Exactly solvable pieces for the mixed-spin (1/2, 3/2) Heisenberg model on the triangle-decorated square lattice, J = (1, 1/2)

Spins 1/2 (A sites) and 3/2 (B sites) sit on the infinite square lattice with an extra site joined to both ends of every bond. Its 2D cell has three sites (A, B1, B2), and A(1,0) is A shifted by (1,0) cells. Each cell's six bonds form two symmetry classes:
class 1, J₁ = 1: A–A(1,0), A–A(0,1) (original bonds, making a connected net)
class 2, J₂ = 1/2: A–B1, A–B1(0,1), A–B2, A–B2(1,0) (making a connected net)
H = Σ J Sᵢ·Sⱼ counts each bond once, with ħ = 1. Bound the ground-state energy per site, e.

Decimal bounds are rounded outwards (lower ones down, upper ones up). Gaps and percentages come from the printed numbers.

Let cₖ be the mean of ⟨S·S⟩ over class k. The classes have 2/3 and 4/3 bonds per site, so e = (2/3)c₁ + (2/3)c₂. An operator inequality on a small piece, averaged over its symmetry copies, constrains c₁ and c₂ in any state. Minimizing e under such constraints gives a lower bound. A piece's sites are numbered as listed, and a sum of spins shares its letter with its quantum number.

Single bonds allow −3/4 ≤ c₁ ≤ 1/4 for spins 1/2 and 1/2 and −5/4 ≤ c₂ ≤ 3/4 for spins 1/2 and 3/2, so e ≥ −4/3, with the optimum c = (−3/4, −5/4).

Stars.
(a) On the eight-arm star {A, A(1,0), A(−1,0), A(0,1), A(0,−1), B1, B2, B1(0,1), B2(1,0)}, K = S₂+…+S₉ and T = S₁+K give S₁·K = (1/2)T(T+1) − (1/2)K(K+1) − 3/8, with minimum −9/2 at (K, T) = (8, 15/2) (next −4 at (7, 13/2), then −7/2 at (6, 11/2)). Its bonds 1–2, 1–3, 1–4, 1–5 (class 1) and 1–6, 1–7, 1–8, 1–9 (class 2) give 4c₁ + 4c₂ ≥ −9/2, which the last optimum's −8 violates.
By (a), e = (1/6)(4c₁ + 4c₂) ≥ −3/4, now at c = (−3/8, −3/4).

Simplices.
(b) On the triangle {A, A(0,−1), B1}, T = S₁+S₂+S₃ gives S₁·S₂ + S₁·S₃ + S₂·S₃ = (1/2)T(T+1) − 21/8, with minimum −9/4 at T = 1/2 (next −3/4 at 3/2, then 7/4 at 5/2). Its bonds 1–2 (class 1) and 1–3, 2–3 (class 2) give c₁ + 2c₂ ≥ −9/4, which the last optimum's −15/8 satisfies.
They gain nothing, as c = (−3/8, −3/4) still satisfies the one inequality kept for these pieces.

Complete multipartite pieces.
(c) On the square {A, A(1,1), A(1,0), A(0,1)} (opposite corners first), K = S₁+S₂, L = S₃+S₄ and T = K+L give K·L = (1/2)T(T+1) − (1/2)L(L+1) − (1/2)K(K+1), with minimum −2 at (K, L, T) = (1, 1, 0) (next −1 at (1, 1, 1)). Its four bonds of class 1 give 4c₁ ≥ −2, which the last optimum's −3/2 satisfies.
They gain nothing, as c = (−3/8, −3/4) still satisfies the one inequality kept for these pieces.

Pieces with weighted inner bonds.
(d) On the four-triangle windmill {A, A(1,0), B2(1,0), A(−1,0), B2, A(0,1), B1(0,1), A(0,−1), B1}, K = S₂+S₃, L = S₄+S₅, M = S₆+S₇, N = S₈+S₉, P = K+L+M+N and T = S₁+P give 4S₁·P + S₈·S₉ + S₆·S₇ + S₄·S₅ + S₂·S₃ = 2T(T+1) − 2P(P+1) + (1/2)N(N+1) + (1/2)M(M+1) + (1/2)L(L+1) + (1/2)K(K+1) − 21/2, with minimum −15 at (K, L, M, N, P, T) = (1, 1, 1, 1, 4, 7/2), (1, 1, 1, 2, 5, 9/2), (1, 1, 2, 2, 6, 11/2), (1, 2, 2, 2, 7, 13/2) and (2, 2, 2, 2, 8, 15/2) (next −13), up to swapping like groups of sites. Its four class-1 and eight class-2 bonds, counted with their weights, give 16c₁ + 20c₂ ≥ −15, which the last optimum's −21 violates.
The new optimum also rests on a piece of an earlier kind.
(e) On the four-arm star {A, A(1,0), A(−1,0), A(0,1), A(0,−1)}, K = S₂+S₃+S₄+S₅ and T = S₁+K give S₁·K = (1/2)T(T+1) − (1/2)K(K+1) − 3/8, with minimum −3/2 at (K, T) = (2, 3/2) (next −1 at (1, 1/2), then 0 at (0, 1/2)). Its four bonds of class 1 give 4c₁ ≥ −3/2, which the last optimum's −3/2 just meets.
By (e) and (d), e = (1/30)(4c₁) + (1/30)(16c₁ + 20c₂) ≥ −1/20 − 1/2 = −11/20, now at c = (−3/8, −9/20).

Trial states give upper bounds.
Point the spins in a plane, with A at 0°, B1 at 135°, B2 at 135°, and turn them by 90° and 90° per cell along the two axes. Then c₁ = (1/4)cos 90° and c₂ = (3/4)cos 135°, so e ≤ −0.3535.
Put B1 and B2 down and A up in every cell. Then 0 of 2 and 4 of 4 bonds are antiparallel, so c = (1/4, −3/4) and e ≤ −1/3 < −0.3333.
On each antiparallel bond, with i up and j down, now apply exp(−2iθ SˣᵢSʸⱼ), and write s = sin θ, u = cos θ. These gates commute, and a partner of spin S shortens a site's mean spin by u^(2S). Summing 2S over a site's partners gives m = 12 (A) and 2 (B1, B2). With g = uᵐ⁻¹, a gated bond's ⟨S·S⟩ is multiplied by gᵢgⱼ + s(gᵢ + gⱼ), and any other's by u^(2S) for each partner that its ends don't share:
  c₁ = (1/4)u¹⁸
  c₂ = −(3/4)u¹² − (3/4)su − (3/4)su¹¹
At s = 0.23, c ≈ (0.1533, −0.8371) and e ≤ −0.4558.
Or isolate the two-arm star {A, B1, B2}, repeated in every cell. Rotation-averaged ground states make all other bonds vanish. On {A, B1, B2}, K = S₂+S₃ and T = S₁+K give (1/2)S₁·K = (1/4)T(T+1) − (1/4)K(K+1) − 3/16, with minimum −1 at (K, T) = (3, 5/2). So e ≤ (−1)/3 = −1/3 < −0.3333.

Each row keeps the pieces above it, except in the last column. Gaps run from the exact fractions above to the −0.4558 of the gated state, relative to its magnitude.
pieces added | inequalities kept for these pieces (the strongest for each left side) | e ≥ | gap | e ≥ from these and single bonds
single bonds | 4 | −1.3334 | 193% | −1.3334
stars | 7 | −0.7500 | 65% | −0.7500
simplices | 1 | −0.7500 | 65% | −1.0000
complete multipartite pieces | 1 | −0.7500 | 65% | −1.1667
pieces with weighted inner bonds | 14 | −0.5500 | 21% | −0.5556
The last column also rests on:
  5c₁ + 4c₂ ≥ −15/4, from weights 5 (2–3) and 2 (1–2, 1–3) on the triangle {B1, A, A(0,−1)}
  for simplices, e = (1/3)c₁ + (1/3)(c₁ + 2c₂) ≥ −1/4 − 3/4 = −1
  for complete multipartite pieces, e = (2/3)c₂ + (1/6)(4c₁) ≥ −5/6 − 1/3 = −7/6
  for pieces with weighted inner bonds, e = (2/27)(5c₁ + 4c₂) + (1/54)(16c₁ + 20c₂) ≥ −5/18 − 5/18 = −5/9
Of the inequalities kept in all rows together, 17 aren't printed above, as no bound in the table needs them.

So −0.5500 ≤ e ≤ −0.4558. The gated state leaves slack 2.1132 in (e) and 0.7108 in (d). Multiplied by 1/30 and 1/30, that is 75% and 25% of the gap of 0.0942. With e ≤ −0.4558, single bonds and the lettered inequalities force c₁ ≥ −0.375; −0.950 ≤ c₂ ≤ −0.308.

Varying J₂ alone also uses:
  4c₂ ≥ −7/2, from equal weights on the four-arm star {A, B1, B2, B1(0,1), B2(1,0)}
The bound is then a broken line:
J₂ | optimal c | e ≥
0 to 5/8 | (−3/8, −9/20) | −1/4 − (3/5)J₂
5/8 to 2 | (5/32, −7/8) | 5/48 − (7/6)J₂